Temple's bound with a proved gap for a 12-site piece of the triangular lattice in the Hubbard model

The sites, with one orbital each, lie on a triangular grid:

   1   2   3   4
 5   6       7   8   9
  10  11          12

The 18 nearest-neighbour bonds are 1–2–3–4, 5–6, 7–8–9, 10–11, 1–5, 1–6, 2–6, 3–7, 4–7, 4–8, 5–10, 6–10, 6–11, 8–12 and 9–12. The Hamiltonian is H = −t Σ hᵢⱼ + U Σ nᵢ↑nᵢ↓, where hᵢⱼ = Σσ (c†ᵢσ cⱼσ + h.c.) hops along a bond. Here t = −1 and U = 2, so energies are in units of |t|.

With four electrons and total spin 0, this finite lattice model has 1,716 multiplets, with energies E₀ ≤ E₁ ≤ …. We bound E₀ from both sides, using only products of the Hamiltonian with vectors.

Bounds are rounded outwards: lower ones (including Temple's ρ) down, and upper ones (the mean energies) up. Differences and percentages come from the printed numbers.

Temple's inequality says that a state with mean energy m and variance σ² gives E₀ ≥ m − σ²/(ρ − m), provided that m < ρ ≤ E₁. It follows from ⟨(H − E₀)(H − ρ)⟩ ≥ 0. A Ritz value for E₁ is an upper bound, so it can't serve as ρ. But the repulsion is positive, so no level Eⱼ falls as U grows, and at U = 0 all are known. The one-electron levels are −2.1152, −1.7212, −1.5280, −1.1684, −1 (twice), −0.4850, 0.2483, 1, 1.6399, 2.8513 and 3.2783. Listing their occupations from the lowest up, the free singlets begin:

level | occupations | energy
E₀ | 22 | −7.6728
E₁ | 211 | −7.4796
E₂ | 202 | −7.2864
E₃ | 2101 | −7.1200
E₄ | 121 | −7.0856
E₅–E₆ | 21001, 210001 | −6.9516

The free E₁ gives ρ = −7.480, but at U = 2 the best trial state has m = −7.0938883, which is above it. So start from E₅ ≥ −6.952 and raise U in steps, with the start and the steps planned from the numerical low spectrum up to the final U. Eⱼ ≥ x means that at most j levels lie below x, so finding i of them in a window under x leaves at most j − i below the window, there and at all larger U. Residuals verify each value to 10⁻⁴ (0.02 s in all, without the planning).

U | known | eigenvalues found below that | conclusion
0.3 | E₅ ≥ −6.952 | −6.9651, −6.9803 | E₃ ≥ −6.981
0.55 | E₃ ≥ −6.981 | −7.0053 | E₂ ≥ −7.006
1.55 | E₂ ≥ −7.006 | −7.0102 | E₁ ≥ −7.011

So ρ = −7.011 is valid at U = 2, whereas such a chain from E₃ or E₄ is estimated to end near −7.14 or −7.11. The trial states are Lanczos vectors grown from the free ground singlet, which has Σ⟨nᵢ↑nᵢ↓⟩ = 0.0094 + 0.0639 + 0.0644 + 2×0.0164 + 0.0850 + 0.0243 + 0.1298 + 2×0.0020 + 0.0108 + 0.0196 = 0.4440, and so m ≈ −7.6728 + 2×0.4440. The tridiagonal matrix begins with −6.79, −0.70, −0.05, 3.54, 4.72 on its diagonal and 1.14, 3.09, 3.97, 6.15 beside it. Lehmann's bound is Temple's for the vector of the same Krylov space that makes it highest. Widths are shares of the 0.310 that m gains in all.

Lanczos steps | m ≥ E₀ | σ² | ρ − m | Temple | width | Lehmann | width
0 | −6.784 | 1.30 | −0.227 | no bound | – | no bound | –
1 | −6.991 | 0.303 | −0.020 | no bound | – | no bound | –
2 | −7.046 | 0.151 | 0.035 | −11.4 | 1405% | −10.3 | 1050%
3 | −7.0654 | 0.0921 | 0.0544 | −8.76 | 547% | −8.03 | 311%
4 | −7.078 | 0.0422 | 0.067 | −7.71 | 204% | −7.43 | 114%
6 | −7.0885 | 0.0143 | 0.0775 | −7.28 | 62% | −7.173 | 27%
8 | −7.092 | 0.00480 | 0.081 | −7.152 | 19% | −7.117 | 8.1%
10 | −7.0933 | 0.00142 | 0.0823 | −7.111 | 5.7% | −7.1009 | 2.5%
12 | −7.09376 | 0.000451 | 0.08276 | −7.0993 | 1.8% | −7.0962 | 0.79%
15 | −7.09386 | 0.000049 | 0.08286 | −7.09446 | 0.19% | −7.09417 | 0.10%
20 | −7.0938883 | 0.00000462 | 0.0828883 | −7.093945 | 0.018% | −7.093909 | 0.0067%

Taking E₀ ≈ −7.0938883, after six steps the upper bound is off by 0.0054 and Temple's by 0.19. The inequality allows the admixed states to sit at ρ, 0.0829 above E₀, while their typical excitation energy σ²/(m − E₀) is 0.0143/0.0054 ≈ 2.6. The numerical E₁ ≈ −6.931 in place of ρ would narrow Temple's last bracket by a factor of 1.97. Temple's last bound is −7.093945, and Lehmann's best gives −7.093909 ≤ E₀ ≤ −7.0938883. This singlet is nondegenerate, with the next at least 0.0828883 higher.